A particle in a convex hexagon

The vertices are A(0, 0), B(5, 0), C(7, 3), D(6, 6), E(5, 6) and F(0, 4). Bound the lowest eigenvalue λ of the continuum −∇² with hard walls.

Bounds are rounded outwards (lower ones down, upper ones up), and mean energies are rounded up. Gaps and errors come from the printed bounds.

Each side has a linear function d that vanishes on it, and a point's distance from it is d/|∇d|.

side | function | length | value at (4, 3) | length/distance
AB | d₁ = y | 5 | 3 | 5/3
BC | d₂ = 2y + 15 − 3x | √13 | 9 | 13/9
CD | d₃ = 24 − 3x − y | √10 | 9 | 10/9
DE | d₄ = 6 − y | 1 | 3 | 1/3
EF | d₅ = 2x + 20 − 5y | √29 | 13 | 29/13
FA | d₆ = x | 4 | 4 | 1

The area is S = 32.5, the perimeter P = 22.153, and the last column adds up to Q = 7.7863. As 11d₁ + 2d₂ + 3d₅ = 90, the inradius is R ≤ 90/(11 + 2√13 + 3√29) ≤ 2.619. With j = 2.4048255… the first zero of J₀, the classical inequalities for convex regions give:

name | inequality | bound
Hersch | λ ≥ (π/2R)² | 0.3597
Makai | λ ≥ (πP/4S)² | 0.2866
Faber–Krahn | λ ≥ πj²/S | 0.5590
Pólya–Szegő | λ ≤ j²Q/2S | 0.6928
Pólya | λ ≤ (πP/2S)² | 1.147

Next, |∇ψ|² = (1/10)(∂xψ − 3∂yψ)² + (1/10)(3∂xψ + ∂yψ)². The longest chords in these directions are (30/17)×(1, −3) (between B and (55/17, 90/17)) and (7/3)×(3, 1) (between C and (0, 2/3)). On a chord t×v, the squared derivative along v costs at least π²/t², so λ ≥ π²(289/9000 + 9/490) ≥ 0.4982.

Barta's bound is the infimum of −∇²φ/φ for a positive φ. With φ = d₁^0.8 d₂^0.3 d₃^0.8 d₄^0.4 d₅^0.6 d₆^0.8 that ratio is

0.16/d₁² + 2.73/d₂² + 1.6/d₃² + 0.24/d₄² + 6.96/d₅² + 0.16/d₆² − 0.96/(d₁d₂) + 1.28/(d₁d₃) + 0.64/(d₁d₄) + 4.8/(d₁d₅) − 3.36/(d₂d₃) + 0.48/(d₂d₄) + 5.76/(d₂d₅) + 1.44/(d₂d₆) − 0.64/(d₃d₄) + 0.96/(d₃d₅) + 3.84/(d₃d₆) − 2.4/(d₄d₅) − 1.92/(d₅d₆).

Exact Bernstein coefficients on 12 triangles show it to be at least 0.407. At (3.5, 3), where d = (3, 10.5, 10.5, 3, 12, 3.5), it is 0.4088. This bound is below Faber–Krahn's.

Crouzeix–Raviart elements prove λ₂ ≥ 1.27, so Temple's bound is mean − variance/(1.27 − mean). The trial states are d₁d₂d₃d₄d₅d₆ times a polynomial. The mean energy and variance below belong to the polynomial that is best for Temple, and Rayleigh's upper bound has its own.

degree | terms | mean | variance | Temple | Rayleigh | gap/Rayleigh | time
0 | 1 | 0.6904 | 0.1377 | 0.4528 | 0.6904 | 34% | 7 ms
1 | 3 | 0.6476 | 0.09554 | 0.4940 | 0.6342 | 22% | 8 ms
2 | 6 | 0.7045 | 0.0903 | 0.5448 | 0.6245 | 13% | 10 ms
4 | 15 | 0.7278 | 0.0744 | 0.5905 | 0.6200 | 4.8% | 20 ms
6 | 28 | 0.7231 | 0.0679 | 0.5989 | 0.6187 | 3.2% | 30 ms
8 | 45 | 0.7132 | 0.0607 | 0.6041 | 0.61821 | 2.3% | 50 ms

Lehmann–Goerisch with 706 quintic finite-element functions gives 0.6179275 ≤ λ ≤ 0.6179281. Measured from the latter, Temple's error at degree 8 is about 49 times Rayleigh's. At E, with 158.2°, ψ grows as r^1.14, but these polynomials as r².